Temple and Lehmann bounds for a rounded exponential well in the s wave

In the continuum in three dimensions, H = −∇² + V(r) (ħ = 1, mass ½), with V(r) = −15(1 + r)e^(−r). Bound the lowest level E with ℓ = 0, using N-term polynomials in r times r e^(−1.5r) or in r² times r e^(−0.8r²) as reduced radial functions. Errors are relative to the binding energy.

Bounds are rounded outwards (lower ones down, upper ones up), and Temple's parameter ρ is rounded down. Errors and the gap come from the printed numbers.

Temple's bound, E ≥ ⟨H⟩ − σ²/(ρ − ⟨H⟩) with σ² = ⟨H²⟩ − ⟨H⟩², follows from (H − E)(H − ρ) ≥ 0. It needs a ρ above ⟨H⟩ and no higher than the rest of this sector's spectrum. Interval arithmetic shows V ≥ −1.5518 − 0.00614656/sinh²(0.56r) − 13.04917824 sech²(0.56r). That Pöschl–Teller potential, a constant plus α²s(s − 1)/sinh²(αr) − α²b(b + 1) sech²(αr) with α = 0.56, s = 0.98 and b = 5.97, adds −α²(b − s − 2n)² to that constant for n nodes. It therefore has its second level at −1.5518 − (0.56·2.99)² ≈ −4.355, so take ρ = −4.4. For reference, node counting gives −9.20683952 < E < −9.20683950. The tables give the N-term Ritz upper bound, that state's variance and Temple bound, and Lehmann's lower bound. Brackets give errors from the middle of the node count's interval.

For u = r e^(−1.5r), Hu/u = 3/r − 2.25 − 15e^(−r) − 15r e^(−r). ⟨1/r⟩ = 3/2 = 1.5, ⟨e^(−r)⟩ = 27/64 = 0.421875 and ⟨r e^(−r)⟩ = 81/256 ≈ 0.316406, so ⟨H⟩ ≈ −8.82422. The square is 9/r² − 13.5/r + 5.0625 − 90e^(−r)/r − 22.5e^(−r) + 67.5r e^(−r) + 225e^(−2r) + 450r e^(−2r) + 225r²e^(−2r), so ⟨H²⟩ ≈ 40.50 − 20.25 + 5.06 − 75.94 − 9.49 + 21.36 + 48.60 + 58.32 + 23.33 ≈ 91.49 and σ² ≈ 13.62. Temple subtracts 13.62/4.424 ≈ 3.079.
With u normalized and ru added, the matrices of 1, H and H² are S ≈ [[1, 1], [1, 1.33333]], H ≈ [[−8.82422, −8.74219], [−8.74219, −9.67871]] and G ≈ [[91.4882, 71.7221], [71.7221, 83.1724]]. From the unrounded entries, Ritz's equation is λ² + 11.8799λ + 26.9437 ≈ 0. Lehmann's bound, the best Temple bound in the span, is the root below ρ of det(G − ρH − λ(H − ρS)), here λ² − 45.9959λ − 518.449 ≈ 0.
N | Ritz | its σ² | its Temple bound | Lehmann
1 | −8.82 (4.2%) | 13.62 | −11.91 (29%) | −11.91 (29%)
2 | −8.82 (4.2%) | 15.25 | −12.28 (33%) | −9.37 (1.8%)
3 | −9.09 (1.3%) | 2.18 | −9.56 (3.8%) | −9.236 (0.32%)
4 | −9.192 (0.16%) | 0.607 | −9.32 (1.2%) | −9.235 (0.31%)
6 | −9.2005 (0.069%) | 0.709 | −9.35 (1.6%) | −9.2151 (0.090%)
8 | −9.20647 (0.0040%) | 0.00729 | −9.2080 (0.013%) | −9.2079 (0.012%)
At N = 8 (40 ms), the Ritz state's innermost 1% of probability carries 18% of σ², and its outermost 1% carries 43%.

For u = r e^(−0.8r²), Hu/u = 4.8 − 2.56r² − 15e^(−r) − 15r e^(−r). ⟨r²⟩ = 15/16 = 0.9375, ⟨e^(−r)⟩ ≈ 0.43805287 and ⟨r e^(−r)⟩ ≈ 0.33417820, so ⟨H⟩ ≈ −9.183466. The square is 23.04 − 24.576r² + 6.5536r⁴ − 144e^(−r) − 144r e^(−r) + 76.8r²e^(−r) + 76.8r³e^(−r) + 225e^(−2r) + 450r e^(−2r) + 225r²e^(−2r), so ⟨H²⟩ ≈ 23.04000 − 23.04000 + 9.60000 − 63.07961 − 48.12166 + 23.51953 + 24.73125 + 48.55384 + 63.77139 + 25.59067 ≈ 84.56541 and σ² ≈ 0.22936. Temple subtracts 0.22936/4.7835 ≈ 0.04795.
Adding r²u gives S ≈ [[1, 0.9375], [0.9375, 1.46484]], H ≈ [[−9.18347, −8.67398], [−8.67398, −10.3756]] and G ≈ [[84.5654, 80.4276], [80.4276, 85.7637]]. From the unrounded entries, Ritz's equation is λ² + 12.9095λ + 34.2112 ≈ 0. Lehmann's is λ² + 10.0769λ + 7.84349 ≈ 0.
N | Ritz | its σ² | its Temple bound | Lehmann
1 | −9.1834 (0.25%) | 0.229 | −9.232 (0.27%) | −9.232 (0.27%)
2 | −9.184 (0.25%) | 0.235 | −9.234 (0.30%) | −9.227 (0.22%)
3 | −9.206259 (0.0063%) | 0.0127 | −9.2090 (0.023%) | −9.2089 (0.022%)
4 | −9.20626 (0.0063%) | 0.0120 | −9.2088 (0.021%) | −9.2083 (0.016%)
6 | −9.2068039 (0.00039%) | 0.001233 | −9.20707 (0.0025%) | −9.20704 (0.0022%)
8 | −9.2068348 (0.000051%) | 0.000237 | −9.206885 (0.00049%) | −9.206881 (0.00045%)
At N = 8 (1.1 s), the Ritz state's innermost 1% of probability carries 20% of σ², and its outermost 1% carries 16%. The node count's ρ = −4.27 would take Lehmann's bound to −9.206877 (0.00041%).

With ρ = −4.4, the tables give at best −9.206881 ≤ E ≤ −9.2068348, a gap of 0.00050%.